Torsional levels of trifluoroacetic acid

Let φ be the O–C–O–H dihedral angle of trifluoroacetic acid (SMILES O=C(O)C(F)(F)F). In cm⁻¹, on 2π-periodic functions,

H = −F d²/dφ² + V, F = 21, V = 2283 − 443 cos φ − 1760 cos 2φ − 130 cos 3φ + 69 cos 4φ − 19 cos 5φ.

V was fitted to MP2/def2-TZVP energies along a relaxed scan (rms error 10 cm⁻¹), and F to the inverse reduced moment of inertia; the rounded numbers define H. Let E₀ < E₁ < … be the levels whose states are even in φ. Bound the ground level E₀ and the spacings above it, and find what they prove about the shape of trifluoroacetic acid. All claims are about this model, not about experiment.

Bounds, including derived ones, the tabulated min U and any figure marked "at least", are rounded outwards (lower ones down, upper ones up). Percentages come from the printed numbers.

Between 0° and 180°, V peaks at 91° (4113.3). The well at 0° has V = 0.00 and V″ = 8024.0, so its harmonic quantum is √(2·21·8024.0) = 580.52 and its harmonic ground level 290.26. The well at 180° has V = 1184.00 and V″ = 3848.0, so its harmonic quantum is √(2·21·3848.0) = 402.01 and its harmonic ground level 1385.01.

For any S(φ), Barta's inequality with exp S gives E₀ ≥ min U, where U = V − 21(S″ + S′²). A cosine series S makes U a polynomial in cos φ, whose minimum is checked by Sturm's theorem.

S = 13.354 cos φ gives U ≈ 410.54 − 162.57 cos φ + 112.46 cos 2φ − 130.00 cos 3φ + 69.00 cos 4φ − 19.00 cos 5φ, with the minima 280.43 at 0° and 280.53 at 119°.

S = 13.32619 cos φ + 0.058375 cos 2φ gives a U with the minima 284.7535 at 0°, 284.7536 at 19° and 338 at 118°.

S = 13.39922 cos φ + 0.028835 cos 2φ + 0.005028 cos 3φ gives a U with the minima 284.7561 at 0°, 284.7560 at 19° and 284.7587 at 119°.

cosines in S | best min U found | distance to the upper bound 284.777581, relative to the zero-point energy 285 | time
1 | 280.4 | 1.5% | 80 ms
2 | 284.753 | 0.0086% | 100 ms
3 | 284.755 | 0.0079% | 200 ms
4 | 284.777576 | 1.8×10⁻⁶% | 300 ms

Excited levels need another argument. Keep cos mφ for m ≤ M. Within the omitted waves H ≥ 21m², and only the first 5 of them couple back, so a finite matrix bounds every level from below. That floor passes E₂ only from m ≈ √(1388/21) = 8.1. The upper ends are Ritz values, and the results after this table use M = 24. Rows that would repeat the one above are left out.

M | E₀ | E₂ | time
4 | [−108, 407] | [739, 2404] | 6 ms
8 | [279.6, 287.8] | [1386, 1474] | 9 ms
12 | [284.770, 284.789] | [1387.721169, 1387.721175] | 10 ms
16 | [284.777577, 284.777588] | [1387.721171, 1387.721172] | 10 ms
20 | [284.777580, 284.777581] | [1387.721171, 1387.721172] | 20 ms

In this table Barta's bound with 4 cosines is passed at M = 16. The lowest harmonic level, 290.26, is too high by at least 5.4.

With E₁ in [1378.2706, 1378.2707], the spacing E₁ − E₀ is 1093.4 to 1093.5. The same truncation works in the other sector, where the bounds are subtracted before rounding. Among sin mφ, the lowest level is 558.27 to 558.28 above E₀. E₀ is about 3828.5 below the lowest peak, at 91°.

Which levels belong to the well at 180°? A Ritz vector's residual, over the certified distance to the neighbouring levels, bounds the error in any probability (Davis–Kahan), here by 8×10⁻⁵. The weights from 91° to 180°, with its symmetric images, are:

level | energy | weight
E₀ | [284.777580, 284.777581] | ≤ 0.001
E₁ | [1378.2706, 1378.2707] | ≤ 0.001
E₂ | [1387.721171, 1387.721172] | ≥ 0.999

So E₂ is the first of these levels to lie mostly in that range, and it is below the well's rim, 4113.3. That conformer of trifluoroacetic acid is 1102.9 to 1103.0 cm⁻¹ above the ground level. Against the well at 0°, the minima alone would say 1184.00, and the harmonic levels 1094.75.

Gaps and ratios use the printed bounds unless stated. Intermediate decimals and uncertified values are each rounded from full precision.